⁴⁷V in the f7/2–p3/2–p1/2–f5/2 shell model with a Gaussian force

⁴⁷V is modelled as three protons and four neutrons outside an inert ⁴⁰Ca core, in the finite basis of the orbits 0f7/2, 1p3/2, 1p1/2 and 0f5/2 at ε = 0, 2.1, 4 and 6.5 MeV. They interact only through the force v exp(−r₁₂²/b²), for oscillator orbitals of length b, with v = −36, −24, −6 and 15 MeV in triplet-even, singlet-even, triplet-odd and singlet-odd states. Bound the ground-state energy E, the lowest of 483,887 levels.

Bounds are rounded outwards (lower ones down, upper ones up). Gaps come from the printed numbers, and each set of other percentages is rounded to sum to 100%, counting any unlisted rest.

Some diagonal elements of the interaction V, in MeV:
f7/2–f7/2, J = 0…7: −1.77, −0.82, −0.86, −0.80, −0.46, −0.90, −0.36, −2.33
f7/2–p3/2, J = 2…5: −0.58, −1.04, −0.44, −2.30 (T = 0) and −1.09, −0.33, −0.47, −0.22 (T = 1)
p3/2–p3/2, J = 0…3: −1.55, −1.09, −0.61, −2.10
Between J = 0 pairs in f7/2, p3/2, p1/2, f5/2, V ≈ [−1.77, −0.55, −0.35, −1.15; −0.55, −1.55, −0.94, −0.44; −0.35, −0.94, −0.88, −0.35; −1.15, −0.44, −0.35, −1.44].

Average over all determinants of protons (f7/2)³, neutrons (f7/2)⁴. Pair counts times means of the unrounded V, isospin 0 then 1, are 6.75·(−1.467) + 14.25·(−0.531) for f7/2–f7/2. With Σε = 0, this centroid gives E ≤ −17.46.

H is the sum over 21 pairs of V + (ε₁ + ε₂)/6, whose lowest eigenvalues, with their (J, T), are at least −4.203 (1, 0), −3.153 (3, 0), −2.712 (2, 0) and −2.700 (0, 1). So E ≥ 21·(−4.203) ≥ −88.27. By Sasaki's bound one pair state holds at most (7 − 1)/2 = 3 pairs, so filling the multiplets gives E ≥ 9·(−4.203) + 12·(−3.153) ≥ −75.67.

Minimizing ⟨H⟩ over two-body density matrices that obey necessary conditions gives a lower bound. Coupled to good angular momentum, the matrix has 195 entries, with ⟨T²⟩ ≥ 3/4. D, Q and G require ⟨O†O⟩ ≥ 0 for O = aa, a†a† and a†a, and T1 and T2 require ⟨O†O + OO†⟩ ≥ 0 for a†a†a† and a†a†a, in blocks labelled by the rank and isospin of O. Where a row's optimum clearly violates a block not yet imposed, one is named.
conditions | blocks, largest size | E ≥ | gap | violated eigenvalue | time
D | 14, 8 | −67.96 | 520% | G(1, 0): −1.1 | 50 ms
DQ | 28, 8 | −67.96 | 520% | G(1, 0): −1.1 | 0.2 s
DG | 30, 13 | −30.92 | 65% | T2(3/2, 1/2): −0.057 | 0.1 s
DQG | 44, 13 | −30.92 | 65% | T2(3/2, 1/2): −0.057 | 0.2 s
+T1 | 63, 61 | −30.92 | 65% | T2(3/2, 1/2): −0.057 | 2 s
+T2 | 84, 183 | −28.84 | 40% | – | 33 s
From above, Hartree–Fock (0.3 s) gives −23.73 and diagonalization (483,887 states, 100 s) gives −25.60. So −28.84 ≤ E ≤ −25.60 MeV, with the lower bound from the +T2 row, whose own certificate isn't printed. Gaps to that upper bound are shares of 8.14 MeV, the trial state's gain below the centroid.

In the trial state, the DQG certificate's squares make up its gap of 5.32 MeV (G 78%, D 22%). Of its 16 G blocks, these matter most. Listed, from unrounded values, are the lowest eigenvalue at the DQ optimum, the MeV lost if the block is dropped, its squares' value in the trial state, and the main transitions in its leading square.
block | eigenvalue | loss | value | transitions
(1, 1) | −0.17 | 3.1 | 1.17 | 46% f5/2→f7/2, 15% f7/2→f7/2, 11% p3/2→p3/2
(1, 0) | −1.06 | 2.5 | 0.19 | 40% f5/2→f5/2, 28% f5/2→f7/2, 16% f7/2→f7/2
(3, 0) | −1.02 | 1.2 | 0.75 | 30% f5/2→f5/2, 24% f7/2→f7/2, 13% p3/2→f7/2
(2, 0) | −0.92 | 0.56 | 0.45 | 30% f5/2→p1/2, 26% f5/2→p3/2, 19% p3/2→f7/2
(3, 1) | −0.19 | 0.43 | 0.72 | 25% f5/2→f7/2, 22% p1/2→f7/2, 16% p3/2→p3/2
(5, 0) | −0.94 | 0.33 | 0.39 | 60% f5/2→f7/2, 20% f7/2→f7/2, 16% f5/2→f5/2
(2, 1) | −0.15 | 0.31 | 0.26 | 24% p3/2→f7/2, 22% f5/2→p1/2, 14% p1/2→p3/2
(4, 0) | −0.86 | 0.055 | 0.16 | 75% f5/2→p3/2, 10% p3/2→f5/2, 9% p1/2→f7/2

The orbits' occupations (uncertified), and the number of pairs in the fullest J = 0 isotriplet, with I the total spin:
optimum | f7/2 | p3/2 | p1/2 | f5/2 | pairs | ⟨I²⟩
DQ | 3.82 | 1.46 | 0.57 | 1.15 | 13.50 | −366.0
DQG | 4.90 | 1.33 | 0.33 | 0.44 | 1.99 | 0.6
+T1 | 4.90 | 1.33 | 0.33 | 0.44 | 1.99 | 0.6
+T2 | 5.32 | 1.03 | 0.26 | 0.39 | 1.54 | 2.0
Hartree–Fock | 5.64 | 1.02 | 0.16 | 0.17 | 0.76 | 33.9
diagonalization | 5.40 | 1.12 | 0.21 | 0.27 | 1.12 | 3.8

With ⟨H⟩ ≤ −25.6 added, the last rung proves that the lowest state has, on average, 2.62 to 6.88 nucleons in f7/2, 0.00 to 3.46 in p3/2, 0.00 to 1.53 in p1/2 and 0.00 to 1.53 in f5/2. So f7/2 holds at least 0.12 fewer than the 7 of simple filling.